Certified correlations of the spin-(1, 2) Heisenberg bond-alternating chain

Each cell n ∈ ℤ has spins aₙ and bₙ of lengths 1 and 2 (ħ = 1), and

H = Σₙ [−aₙ·bₙ + 1.5 bₙ·aₙ₊₁].

Bound the mean of O = aₙ·aₙ₊₁, averaged over n, in every ground state, and then other correlations.

Bounds are rounded outwards (lower ones down, upper ones up). Widths come from the printed bounds.

The spectrum of O runs from −2 to 1. A matrix-product state of bond dimension χ = 48 has energy at most U = −5.9587 per cell. A ground state of H is a trial state for H + tΣₙO, so if that operator's energy is at least L(t), then t⟨O⟩ ≥ L(t) − U.

For t = 2, that operator is the sum of the translates of

K = −a₁·b₁ + 1.5 b₁·a₂ + 2 a₁·a₂.

For total spin 2, with a₁ + b₁ of length 1, 2 or 3, the matrix is [[17/4, −3√15/20, 0], [−3√15/20, −7/12, −√35/15], [0, −√35/15, −26/3]]. The lowest sectors of K begin at −(2 + √31)/2 ≈ −3.784 for total spin 1, −8.686 for 2 and (1 − √249)/4 ≈ −3.695 for 3. The lowest is a root of 4λ³ + 20λ² − 139λ − 95. So ⟨O⟩ ≥ (−8.686 + 5.9587)/2 ≥ −1.364.

For t = −1, take

K = −a₁·b₁ + 1.5 b₁·a₂ − a₁·a₂.

For total spin 2, with a₁ + b₁ of length 1, 2 or 3, the matrix is [[23/4, 3√15/4, 0], [3√15/4, −1/12, √35/3], [0, √35/3, −14/3]]. The lowest sectors of K begin at −3.5 for total spin 1, −5.5 for 2 and −3.5 for 3. So ⟨O⟩ ≤ (−5.5 + 5.9587)/(−1) ≤ −0.458.

Averaged over translations, any state's density matrix on the consecutive sites a₁, b₁, a₂, b₂, a₃, b₃ (written a₁…b₃) has equal marginals on its first and last four spins. Minimizing the energy over all such matrices, at round values of t picked with hindsight from the optimization below, gives:

t | L(t) | ⟨O⟩
−1 | −5.337 | ≤ −0.621
−0.5 | −5.640 | ≤ −0.637
−0.2 | −5.8644 | ≤ −0.471
0.5 | −6.486 | ≥ −1.055
1 | −6.988 | ≥ −1.030
2 | −8.088 | ≥ −1.065

With t optimized for each side, and shown rounded, the interval closes as follows. Each row rests on separate certificates, which are not printed. Widths are fractions of the operator's spectral range.

best cluster tried of each length, by L(0) | L(0) | best t (lower, upper) | ⟨O⟩ | width | time
a₁b₁a₂ | −6.245 | 1.62, −1.073 | −1.360 to −0.460 | 30% | 0.2 s
a₁…b₂ | −6.245 | 1.66, −1.073 | −1.360 to −0.460 | 30% | 0.09 s
b₁…b₃ | −6.051 | 0.84, −0.656 | −1.068 to −0.634 | 14% | 0.3 s
a₁…b₃ | −6.030 | 0.89, −0.646 | −1.029 to −0.647 | 13% | 1 s

Without any U, a₁…b₃ allows −1.501 to 1; with U = −4.99999 (χ = 1), −1.339 to 0.029; with U = −5.725 (χ = 2), −1.178 to −0.400; with U = −5.919 (χ = 4), −1.067 to −0.591; with U = −5.947 (χ = 8), −1.041 to −0.629.

The same method bounds other means. The last two columns, from the density matrix that gives L(0) and from the trial state, are uncertified.

operator | spectral range | proved on a₁…b₃ | width | at L(0) | trial state
aₙ·bₙ | 5 | 1.527 to 1.897 | 7.4% | 1.745 | 1.707
bₙ·aₙ₊₁ | 5 | −2.955 to −2.708 | 4.9% | −2.857 | −2.834
(aₙ·bₙ)² | 8 | 3.621 to 3.926 | 3.8% | 3.793 | 3.773
(bₙ·aₙ₊₁)² | 8 | 7.882 to 8.818 | 12% | 8.440 | 8.356
aₙ·aₙ₊₁ | 3 | −1.029 to −0.647 | 13% | −0.853 | −0.819
bₙ·bₙ₊₁ | 10 | −4.473 to −3.885 | 5.9% | −4.243 | −4.007
aₙ·bₙ₊₁ | 5 | −2.062 to −1.241 | 16% | −1.715 | −1.480
bₙ·aₙ₊₂ | 5 | 1.440 to 1.905 | 9.3% | 1.747 | 1.624
aₙ·aₙ₊₂ | 3 | 0.460 to 0.918 | 15% | 0.765 | 0.616

These averages over n have consequences. The spins bₙ and aₙ₊₁ are entangled for at least some n, as −2.708 < −2, the limit for separable states.